A wire network of six cells at flux 1/5 per square

· · 1 2 3 ·
· 1 1 2 2 4
5 5 6 6 · ·

Equal digits mark the unit squares of one cell, and thin wires follow the cells' outlines. With f = 1/5 flux quanta per square, bound the lowest eigenvalue λ of (−i d/ds − a)², where a is the vector potential along a wire and junctions are Kirchhoff. In a superconductor, λ sets the Little–Parks shift of Tc.

Bounds are rounded outwards (lower ones down, upper ones up). Percentages come from the printed bounds.

From the picture's lower left corner, the junctions are at A(3, 3), B(4, 3), C(5, 2), D(1, 1), E(2, 1), F(3, 1), G(4, 1), H(5, 1), I(2, 0). A ring of length P whose flux is δ from an integer costs at least (2πδ/P)². Share out each wire's kinetic energy among rings:

cells enclosed | wires | P | flux | level | share | share×level ≥
1 | AD AF DE EF | 8 | 3/5 | π²/100 | 1/2 | 0.0493
2 | AB AF BC′ CH FG GH | 8 | 3/5 | π²/100 | 1/2 | 0.0493
3 | BC BC′ | 4 | 1/5 | π²/100 | 1/2 | 0.0493
4 | CH CH′ | 4 | 1/5 | π²/100 | 1/2 | 0.0493
5 | DE DI EI | 6 | 2/5 | 4π²/225 | 1/2 | 0.0877
6 | EF EI FG GI | 6 | 2/5 | 4π²/225 | 1/2 | 0.0877
1, 2, 3, 4, 5, 6 | AB AD BC CH′ DI GH GI | 18 | 12/5 | 4π²/2025 | 1/2 | 0.0097

No wire's shares may exceed 1 in all, and each wire collects share×level from every ring through it. The phase θ is for later.

wire | cells beside it | ℓ | θ = 2πf∫x dy | share used | cost per probability
AB | 2 | 1 | 0 | 1 | 0.0493 + 0.0097 = 0.0590
AD | 1 | 4 | −6π/5 | 1 | 0.0493 + 0.0097 = 0.0590
AF | 1, 2 | 2 | −12π/5 | 1 | 0.0493 + 0.0493 = 0.0986
BC | 3 | 2 | −2π | 1 | 0.0493 + 0.0097 = 0.0590
BC′ | 2, 3 | 2 | −8π/5 | 1 | 0.0493 + 0.0493 = 0.0986
CH | 2, 4 | 1 | −2π | 1 | 0.0493 + 0.0493 = 0.0986
CH′ | 4 | 3 | −12π/5 | 1 | 0.0493 + 0.0097 = 0.0590
DE | 1, 5 | 1 | 0 | 1 | 0.0493 + 0.0877 = 0.1370
DI | 5 | 4 | 0 | 1 | 0.0877 + 0.0097 = 0.0974
EF | 1, 6 | 1 | 0 | 1 | 0.0493 + 0.0877 = 0.1370
EI | 5, 6 | 1 | −4π/5 | 1 | 0.0877 + 0.0877 = 0.1754
FG | 2, 6 | 1 | 0 | 1 | 0.0493 + 0.0877 = 0.1370
GH | 2 | 1 | 0 | 1 | 0.0493 + 0.0097 = 0.0590
GI | 6 | 3 | −8π/5 | 1 | 0.0877 + 0.0097 = 0.0974

The cheapest wire bounds the whole, so λ ≥ 0.0590, set by AB, AD, BC, CH′ and GH. From above, London's trial state has constant modulus. If its phase winds (1, 1, 0, 0, 0, 0) times around the cells, its loop currents 2πj obey Kirchhoff's equations, with lengths as resistances and winding − flux as the source:

8j₁ − 2j₂ − j₅ − j₆ = 1 − 3/5
−2j₁ + 8j₂ − 2j₃ − j₄ − j₆ = 1 − 3/5
−2j₂ + 4j₃ = −1/5
−j₂ + 4j₄ = −1/5
−j₁ + 6j₅ − j₆ = −2/5
−j₁ − j₂ − j₅ + 6j₆ = −2/5

Thus j ≈ (0.04325, 0.04030, −0.02985, −0.03992, −0.07020, −0.06444), and Σj×(right side) ≈ 0.10123. Times 4π², over the total length 27, this gives λ ≤ 0.1481. The windings (0, 1, 0, 0, 1, 0) give the next-lowest value, 0.2002.

Solving on each wire gives an exact count. The levels below k² number Σ⌊kℓ/π⌋ plus the negative pivots of the Hermitian matrix with diagonal Σ cot kℓ and off-diagonals −Σexp(iθ)/sin kℓ.

Here every kℓ is below π, so only the pivots count.

k | pivots, A to I | count
0.3485 | 4.13, 3.06, 3.65, 2.59, 4.95, 4.20, 4.04, 0.410, 0.0012 | 0
0.3486 | 4.12, 3.06, 3.64, 2.59, 4.95, 4.20, 4.04, 0.406, −0.017 | 1

The count gives 0.121452 ≤ λ ≤ 0.121522. The rings reach 49% of that upper bound, and London's exceeds it by 22%.

The three methods at this and other fields:

flux f | rings' bound, best shares | λ | London's bound | windings
1/16 | 0.0269 | 0.0480 to 0.0481 | 0.0494 | (0, 0, 0, 0, 0, 0)
1/8 | 0.0521 | 0.0951 to 0.0952 | 0.121 | (0, 1, 0, 0, 0, 0)
3/16 | 0.0613 | 0.119 to 0.120 | 0.147 | (1, 1, 0, 0, 0, 0)
1/5 | 0.0614 | 0.121452 to 0.121522 | 0.149 | (1, 1, 0, 0, 0, 0)
1/4 | 0.0443 | 0.121 to 0.122 | 0.164 | (1, 1, 0, 0, 1, 0)
3/8 | 0.0330 | 0.0915 to 0.0916 | 0.172 | (1, 1, 0, 0, 1, 1)
1/2 | 0.0447 | 0.0691 to 0.0692 | 0.231 | (2, 1, 1, 1, 1, 1)